The spin of six strongly repelling electrons on a seven-site cluster with 11 bonds

The seven sites have one orbital each, and the 11 bonds are 1–2–3–4–5–6, 1–5, 1–6, 2–6, 3–5, 4–7 and 5–7. The Hamiltonian is H = −t Σ hᵢⱼ + U Σ nᵢ↑nᵢ↓, where hᵢⱼ = Σσ (c†ᵢσ cⱼσ + h.c.) hops along a bond. Here t = −1, so energies are in units of |t|.

This finite Hubbard model holds six electrons, and E(S) is its lowest energy with total spin S. Which spin does the ground state have at large U, and from which U on can that be proved?

Each U that suffices for the proof is rounded up, as are bounds marked ≤, and any U up to which a trial state wins is rounded down. Ratios and percentages come from the printed numbers.

The one-electron levels are −2.32226, −1.28604, −1, −0.65671, 0.39357, 1.56926 and 3.30219. The fully polarized state fills the lowest six, for an energy of −3.3022 at any U. There is one hole, and the product of the matrix elements −t is positive around every loop, so Nagaoka's theorem puts that state among the lowest at U = ∞. Let T be the hopping, P project on states with no doubly occupied site, and Q = 1 − P. At U = ∞ only PTP is left.

S | multiplets in P | in Q | lowest of T | lowest of PTP
0 | 35 | 455 | −9.2166 | −3.12432
1 | 63 | 525 | −8.8733 | −3.19111
2 | 35 | 105 | −7.1937 | −3.25123
3 | 7 | 0 | −3.3022 | −3.30219

The septet wins at U = ∞, and since that state feels no repulsion, its energy E* ≈ −3.30219 is an upper bound at every U. For another spin, let γ be the height of PTP above E*, and κ the depth of T below E*, so that Q(H − E*)Q ≥ U − κ. With B = QTP, the Schur complement shows that this spin lies above E* once U > κ + ‖B(PTP − E*)⁻¹B†‖, and more crudely once U > κ + ‖B‖²/γ. For S = 2 the crude value is about 3.8915 + 14.64/0.05096. Keeping all of QHQ gives the exact U at which the spin passes E*. Each value is rounded up and verified (0.5 s in all), and covers every larger U.

S | κ | γ | ‖B‖² | U that suffices: crude | with the resolvent | with all of QHQ
0 | 5.9144 | 0.17787 | 24.77 | 146 | 61.5 | 54.8
1 | 5.5711 | 0.11108 | 21.40 | 199 | 66.8 | 60.4
2 | 3.8915 | 0.05096 | 14.64 | 292 | 75.6 | 70.8

So the ground state is a septet for every U ≥ 70.8. The crude test asks for 4.1 times that, and the resolvent for 1.07 times. Trial states show where full polarization fails. Moving the top electron to the lowest orbital with its spin reversed gains 3.8915, and costs U times the double occupancy Σ⟨nᵢ↑⟩⟨nᵢ↓⟩ = 2×0.693×0.092 + 0.715×0.216 + 0.836×0.222 + 0.629×0.007 + 0.692×0.297 + 0.743×0.074 ≈ 0.732. A Gutzwiller factor g on the doubly occupied amplitudes trades one for the other.

g | ⟨T⟩ − E* ≤ | double occupancy ≤ | beats E* for U <
1 | −3.8915 | 0.73237 | 5.31
0.7 | −3.7113 | 0.57280 | 6.47
0.5 | −3.1957 | 0.40621 | 7.86
0.3 | −2.0488 | 0.19761 | 10.36
0.2 | −1.1879 | 0.09866 | 12.04
0.1 | −0.1963 | 0.02664 | 7.36
0.05 | 0.3096 | 0.00680 | never

The best state with one reversed spin beats E* up to U = 70.6. The threshold for full polarization therefore lies between 70.6 and 70.8. The table's best Gutzwiller state gets to 17% of the latter. Uncertified values of E(S) − E*, for the spins that depend on U, are:

U | S = 0 | S = 1 | S = 2
2 | −3.673 | −3.648 | −2.594
5 | −2.063 | −1.997 | −1.372
10 | −0.979 | −0.918 | −0.584
20 | −0.349 | −0.294 | −0.184
50 | −0.018 | −0.024 | −0.023
100 | 0.082 | 0.045 | 0.015
200 | 0.130 | 0.078 | 0.034

Other electron numbers N < 7 go the same way. Near ties at U = ∞ are left undecided.

N | E* | other S | κ | γ | ‖B‖² | U with the resolvent | with all of QHQ
2 | −3.7631 (S = 0) | 1 | −0.1548 | 0.1548 | 0.00 | 0 | 0
3 | −4.7085 (S = 1/2) | 3/2 | −0.1002 | 0.1002 | 0.00 | 0 | 0
4 | −5.2650 (S = 2) | 0 | 1.9516 | 0.0980 | 21.68 | 52.8 | 48.1
4 | the same | 1 | 1.6656 | 0.0089 | 15.85 | 525 | 521
5 | −4.985 (S = 1/2 or 3/2, within 0.01) | – | – | – | – | – | –